The 1sσ level of NaH¹¹⁺ at R = 0.4 bohr

An electron in ℝ³ has H = −½Δ − 11/r_A − 1/r_B in atomic units, with A and B fixed 0.4 apart. In ξ = (r_A+r_B)/0.4 and η = (r_B−r_A)/0.4, 1sσ has axial angular momentum m = 0, no node in ξ and no node in η. We enclose the 1sσ eigenvalue E.

Bounds are rounded outwards (lower ones down, upper ones up). Gaps and percentages come from the printed numbers, unless stated otherwise.

At R = 0 the level is the 1s state of charge 12, at −72. At large R, 1sσ becomes A's n = 1 parabolic state with n₁ = 0, n₂ = 0, at −121/2. The multipole series −121/2 − 1/R estimates −63.0000, without proof.

With E = −(25/2)p², 2r_Ar_B(H−E) splits into
X = −∂(ξ²−1)∂ + p²(ξ²−1) − 4.8ξ on ξ > 1 and Y = −∂(1−η²)∂ + p²(1−η²) − 4η on |η| < 1.
Let α be X's lowest eigenvalue, and β Y's lowest. Both grow with p, and they cancel at the p of 1sσ. So any p and λ with α ≥ λ ≥ −β prove E ≥ −(25/2)p², and the reverse inequalities prove the reverse.

For a lower bound take p = 2.25 and λ = −0.38, and put ν = 4.8/2p = 16/15 and x = 4.5(ξ−1). Expand in Laguerre functions, f = e^(−x/2) Σ cₖLₖ(x). X is the diagonal 9(k+1/2) − ν(ν−1) − 4.8, plus D†D with D = x d/dx + x/2 − 1/15. D†D is a sum of squares that link neighbouring k. Dropping the squares that reach k ≥ 2 can only lower X + 0.38. It leaves a diagonal tail ≥ 18.0 and this form, exact in the proof and rounded here:
0.008889c₀² + 9.009c₁² + (0.06667c₀ + c₁)².
Gaussian elimination, here and below on the exact form, gives the pivots 0.0133 (c₀), 9.68 (c₁). Each negative one counts an eigenvalue under λ, and with no negative pivot, α ≥ −0.38.

On series Σ (2l+1)uₗPₗ(η) of Legendre polynomials, Y − 0.38 has the form Σ [(2l+1)(l²+l−4.38)uₗ² + 4(l+1)(uₗ−uₗ₊₁)² + 5.0625(l+1)(l+2)(uₗ−uₗ₊₂)²/(2l+3)]. Dropping the squares that reach l ≥ 6 leaves a tail ≥ 37.62 and this symmetric 6×6 band matrix:
l | diagonal | to l+1 | to l+2 | pivot
0 | 2.995 | −4 | −3.375 | 3.00
1 | 10.94 | −8 | −6.075 | 5.59
2 | 40.15 | −12 | −8.679 | 8.38
3 | 98.67 | −16 | −11.25 | 13.9
4 | 185.3 | −20 | – | 46.7
5 | 313.1 | – | – | 241
With no negative pivot, β ≥ 0.38 and E ≥ −(25/2)(2.25)² ≥ −63.29.

For an upper bound keep every square, but set the coefficients with k ≥ 2 or l ≥ 6 to zero, which can only raise α and β. At p = 2.24, λ = −0.38 and ν = 15/14, X + 0.38 gives
−0.01653c₀² + 8.943c₁² + (0.07143c₀ + c₁)² + (−0.9286c₁)²,
which is about −0.011 at (c₀, c₁) = (1, 0), so α < −0.38. Y − 0.38 gives Σ [(2l+1)(l²+l−4.38)uₗ² + 4(l+1)(uₗ−uₗ₊₁)² + 5.0176(l+1)(l+2)(uₗ−uₗ₊₂)²/(2l+3)], which is about −22 at (u₀, u₁, u₂, u₃, u₄, u₅) = (50, 28, 11, 3, 1, 0). So β < 0.38 and E < −62.72.

Keeping N Laguerre and L Legendre terms, and tuning p, gives these bounds on E. The spreads are the distances between the two bounds on α, and on β, at the true p.
N | L | α spread | β spread | lower | upper | gap/(−E) | time
0 | 0 | – | – | −229 | none | – | 5 ms
2 | 2 | 4×10⁻⁵ | 4 | −160 | −52 | 171% | 7 ms
2 | 4 | 4×10⁻⁵ | 0.3 | −67.3 | −62.7 | 7.3% | 6 ms
2 | 6 | 4×10⁻⁵ | 0.002 | −63.028 | −63.004 | 0.038% | 6 ms
2 | 8 | 4×10⁻⁵ | 2×10⁻⁶ | −63.00547 | −63.00491 | 0.00089% | 6 ms
3 | 8 | 1×10⁻⁶ | 2×10⁻⁶ | −63.005031 | −63.004986 | 7.1×10⁻⁵% | 7 ms
4 | 10 | 4×10⁻⁸ | 9×10⁻¹⁰ | −63.00499052 | −63.00498991 | 9.7×10⁻⁷% | 6 ms
The first row, with no squares, solves 2p + 2.4/p − 5.76/p² = 8.8. With long cuts but one whole group of squares omitted, the bound is −123 without p²(1−η²) (95% too low), −81.5 without 4(1−η) (29% too low) and −63.064 without D†D (0.094% too low). The estimate −63.0000 was 0.0079% too high.

Uncertified, the eigenfunctions of X and Y for 1sσ have ⟨ξ⟩ = 1.226, ⟨ξ²⟩ = 1.553, ⟨η⟩ = 0.770 and ⟨η²⟩ = 0.646. So ⟨1/r_A⟩ = 5(1.226 + 0.770)/(1.553 − 0.646) = 11.0, ⟨1/r_B⟩ = 5(1.226 − 0.770)/(1.553 − 0.646) = 2.51. Their unrounded values give ⟨−½Δ⟩ = 60.5 and, by the virial theorem, dE/dR = 6.3.

Changing the number of ξ nodes from 0, cuts that reach a gap of 0.01% before rounding give:
level | ξ, η nodes | p | N | L | E
1sσ | 0, 0 | 2.2 | 2 | 7 | [−63.007, −63.004]
2sσ | 1, 0 | 1.2 | 3 | 6 | [−16.541, −16.539]
3sσ | 2, 0 | 0.78 | 5 | 5 | [−7.5370, −7.5365]
4sσ | 3, 0 | 0.59 | 8 | 5 | [−4.2989, −4.2987]
5sσ | 4, 0 | 0.47 | 14 | 5 | [−2.7755, −2.7753]
Written as −144/(2(n−δ)²), their midpoints have the quantum defects δ ≈ −0.069, −0.086, −0.091, −0.093 and −0.093.